Stacking of close-packed layers, with V₂, V₃ and V₄

An infinite stack of close-packed layers has each layer in position A, B or C, unlike the one below. Let δₖ be 1 if layers i − k and i have the same position, and 0 otherwise. The energy is the sum over i of w = V₂δ₂ + V₃δ₃ + V₄δ₄. Bound the least energy per layer, E₀, over all sequences, for (V₂, V₃, V₄) = (2, −3, −4), (−4, −3, 1) and (−9, 8, 4).

Call a layer h if its two neighbours have the same position, and c otherwise. Then δ₂ = 1 after h, δ₃ = 1 after cc and δ₄ = 1 after chc, hch or hhh. A sequence is a walk v → v′ on 4 states, the last two symbols, and w(x) is the cost of appending x. For any function u, u(v′) − u(v) telescopes, so E₀ ≥ min [w + u(v′) − u(v)] over all steps. Any cycle's mean cost is an upper bound, and the best u reaches the minimum mean cycle.

For (2, −3, −4), no step is cheaper than appending c to ch, so E₀ ≥ −4.

v | w(c) | w(h)
cc | −3 | 2
ch | −4 | 2
hc | −3 | −2
hh | 0 | −2

Write the state as ab, with c = +1 and h = −1. A linear program finds the best polynomial u of each degree.
Degree 1, 2 coefficients: u = b/2 gives E₀ ≥ −3. Then no excess Δ = w + u(v′) − u(v) + 3 is negative:

v | u | Δ(c) | Δ(h)
cc | 1/2 | 0 | 4
ch | −1/2 | 0 | 5
hc | 1/2 | 0 | 0
hh | −1/2 | 4 | 1

Δ vanishes along cc → cc, which repeats (c), the polytype 3C with layers ABC, so E₀ = V₃ = −3. The only other such cycle, (ch) = 4H, shares no state with it, so there is no residual entropy. Now vary V₃ alone. As E₀ is concave, certificates at the crossings and limits (not shown) prove the whole table.

a ground state | E₀ | range
(c) = 3C | V₃ | V₃ ≤ −3
(ch) = 4H | −3 | V₃ ≥ −3

For (−4, −3, 1), no step is cheaper than appending h to cc, so E₀ ≥ −4.

v | w(c) | w(h)
cc | −3 | −4
ch | 1 | −4
hc | −3 | −3
hh | 0 | −3

Karp's algorithm finds the cycle (c) = 3C, which gives E₀ ≤ −3. Gaps are relative to the full range of the energy per layer, from the minimum to the maximum mean cycle, 2.
Degree 1, 2 coefficients: u = (−a − 7b)/4 gives E₀ ≥ −7/2, a gap of 25%.
Degree 2, 3 coefficients: u = (ab − 2b)/2 gives E₀ ≥ −3. Then no excess Δ = w + u(v′) − u(v) + 3 is negative:

v | u | Δ(c) | Δ(h)
cc | −1/2 | 0 | 0
ch | 1/2 | 2 | 0
hc | −3/2 | 1 | 2
hh | 3/2 | 0 | 0

Δ vanishes along cc → cc, which repeats (c), the polytype 3C with layers ABC, so E₀ = V₃ = −3. The only other such cycle, (h) = 2H, shares no state with it, so there is no residual entropy. Now vary V₃ alone.

a ground state | E₀ | range
(c) = 3C | V₃ | V₃ ≤ −3
(h) = 2H | −3 | V₃ ≥ −3

For (−9, 8, 4), no step is cheaper than appending h to cc, so E₀ ≥ −9.

v | w(c) | w(h)
cc | 8 | −9
ch | 4 | −9
hc | 8 | −5
hh | 0 | −5

Degree 1, 2 coefficients: u = (−5a − 5b)/2 gives E₀ ≥ −5. Then no excess Δ = w + u(v′) − u(v) + 5 is negative:

v | u | Δ(c) | Δ(h)
cc | −5 | 13 | 1
ch | 0 | 9 | 1
hc | 0 | 8 | 0
hh | 5 | 0 | 0

Δ vanishes along hh → hh, which repeats (h), the polytype 2H with layers AB, so E₀ = V₂ + V₄ = −5. No other cycle ties. A cheapest fault, …(h) chh (h)…, pays 1 on ch → hh. Now vary V₄ alone.

a ground state | E₀ | range
(h) = 2H | V₄ − 9 | V₄ ≤ 9/2
(chh) = 9R | (V₄ − 18)/3 | 9/2 ≤ V₄ ≤ 21/2
(cchh) = 12R | −5/2 | V₄ ≥ 21/2